The order of 3 forms of C₃H₃N₃, by two-sided energy bounds

A. 1,3,5-Triazine, C₃H₃N₃, is the planar ring N–CH–N–CH–N–CH, numbered 1 to 6 in that order. The ring atoms lie on a circle in the yz plane, with z pointing from its centre to N1 and numbers increasing from +z towards +y, and outside bonds are radial. Its bonds, and their symmetric copies, are N1–C2 = 1.33 and C–H = 1.09 Å. Its state is the lowest ¹A₁ in C₂v, from π₁² π₂² π₃².
B. 1,2,4-Triazine, C₃H₃N₃, is the planar ring N–N–CH–N–CH–CH, numbered 1 to 6 in that order. The ring atoms lie on a circle in the yz plane, with z pointing from its centre to N1 and numbers increasing from +z towards +y, and outside bonds are radial. It has N1–N2 = 1.33, N2–C3 = 1.33, C3–N4 = 1.33, N4–C5 = 1.32, C5–C6 = 1.41, C6–N1 = 1.33 and C–H = 1.09 Å. Its state is the lowest ¹A′ in Cs, from π₁² π₂² π₃².
C. 1,2,3-Triazine, C₃H₃N₃, is the planar ring N–N–N–CH–CH–CH, numbered 1 to 6 in that order. The ring atoms lie on a circle in the yz plane, with z pointing from its centre to N2 and numbers increasing from +z towards +y, and outside bonds are radial. Its bonds, and their symmetric copies, are N1–N2 = 1.32, N3–C4 = 1.33, C4–C5 = 1.39 and C–H = 1.09 Å. Its state is the lowest ¹A₁ in C₂v, from π₁² π₂² π₃².

At each geometry Ĥ is the Coulomb Hamiltonian of 6 π electrons (36 more are frozen) in 6 orbitals: the highest occupied π orbitals of restricted Hartree–Fock in cc-pVDZ, and the virtual combinations that complete the STO-3G π space by largest overlap. Its rounded integrals define a finite-basis problem, not the continuum one. Bound the energy differences, in mEh, from k Lanczos steps on each Hartree–Fock (HF) determinant. Bounds are rounded outwards. Widths are taken from the printed bounds; other table entries, intermediate steps and diagnostics use unrounded values.

As exceptions, Ritz differences, bounds on differences and percentages based on them come from bounds that are already rounded. The percentage after “at least” is rounded down.

Count each spectrum from its own HF energy (−278.705 Eh for A), so that the first Lanczos element is a₁ = 0. Later diagonal elements are a_k, and off-diagonal ones b_k. β is the second level rounded down, proved by an untimed Cholesky factorization of the whole matrix with its lowest state lifted. Percentages are the largest uncertified weights of excitations.
form | HF energy | states | second level | β | largest part of b₁² | b₁ | a₂ | b₂
A | 0 | 95 | 26% π₁ → π₅ | 316 | 18% π₂ π₃ → π₄ π₅ | 244.85 | 904.47 | 424.86
B | 47.79903 | 175 | 47% π₃ → π₄ | 156 | 18% π₂ π₃ → π₄ π₅ | 252.70 | 861.08 | 417.71
C | 74.93911 | 95 | 30% π₃ → π₄ | 263 | 17% π₂ π₃ → π₄ π₅ | 252.98 | 851.52 | 416.98

The lowest Ritz value U is an upper bound, and Temple's U − σ²/(β − U) a lower one. Lehmann's, the best from the same moments, is the lowest level after adding the diagonal element that makes β an eigenvalue. Take k = 2. For A, U = 904.47/2 − √(904.47²/4 + 244.85²) ≈ −62.03, with the residual σ = 424.86×62.03/√(244.85² + 62.03²) = 104.34, so Temple gives −62.03 − 104.34²/378.03 ≈ −90.9. Lehmann's extra element is 316 + 424.86²/(904.47 − 316 + 244.85²/316) = 548.0, which gives −85.2. For B, U = 861.08/2 − √(861.08²/4 + 252.70²) ≈ −68.68, with the residual σ = 417.71×68.68/√(252.70² + 68.68²) = 109.55, so Temple gives −68.68 − 109.55²/224.68 > −122.2. Lehmann's extra element is 156 + 417.71²/(861.08 − 156 + 252.70²/156) = 312.6, which gives −113.2.

To enclose the difference between B and A (uncertified, 40.66), start from that of the HF energies, add a bound on the first one's correlation energy, and subtract the opposite bound on the second's. The correlation energies shown use Lehmann's bound:
k | ms | correlation, A | correlation, B | Ritz difference (no bound) | Temple | Lehmann | width/difference
1 | 0.7 | [−189.8, 0] | [−409.4, 0] | 47.8 | [−361.7, 237.6] | [−361.7, 237.6] | 15
2 | 1 | [−85.2, −62.0] | [−113.2, −68.6] | 41.2 | [−12.5, 70.1] | [−3.5, 64.4] | 1.7
3 | 1 | [−77.2, −71.6] | [−89.4, −79.0] | 40.40 | [25.3, 49.9] | [29.9, 46.0] | 0.40
4 | 2 | [−75.2, −73.9] | [−83.4, −81.2] | 40.50 | [37.5, 42.5] | [38.2, 41.8] | 0.089
6 | 2 | [−74.659, −74.603] | [−81.830, −81.775] | 40.63 | [40.554, 40.747] | [40.572, 40.684] | 0.0028

Against the uncertified −74.65 and −81.80, the printed upper bounds at k = 4 are off by 0.75 and 0.6, which cancel to 0.15 in their difference. In the enclosure they add, along with Lehmann's 0.55 and 1.6, to 3.5 before its own rounding. The first row to prove that B lies above A is k = 3. Correlation within this space lowers the difference by at least 14%.

form | largest weights (uncertified) | correlation, k = 6 | above A | kJ/mol | CCSD(T), kJ/mol
A | 90% RHF and 2.6% π₂ π₃ → π₄ π₅ | [−74.659, −74.603] | 0 | 0 | 0
B | 89% RHF and 2.6% π₂ π₃ → π₄ π₅ | [−81.830, −81.775] | [40.572, 40.684] | [106.52, 106.82] | 96.3
C | 89% RHF and 2.6% π₂ π₃ → π₄ π₅ | [−82.919, −82.875] | [66.623, 66.724] | [174.91, 175.19] | 150.1

The last column, uncertified, correlates the valence electrons in all of cc-pVDZ. It puts B 9.7% below the middle of its interval, an effect of the small space that the bounds do not cover.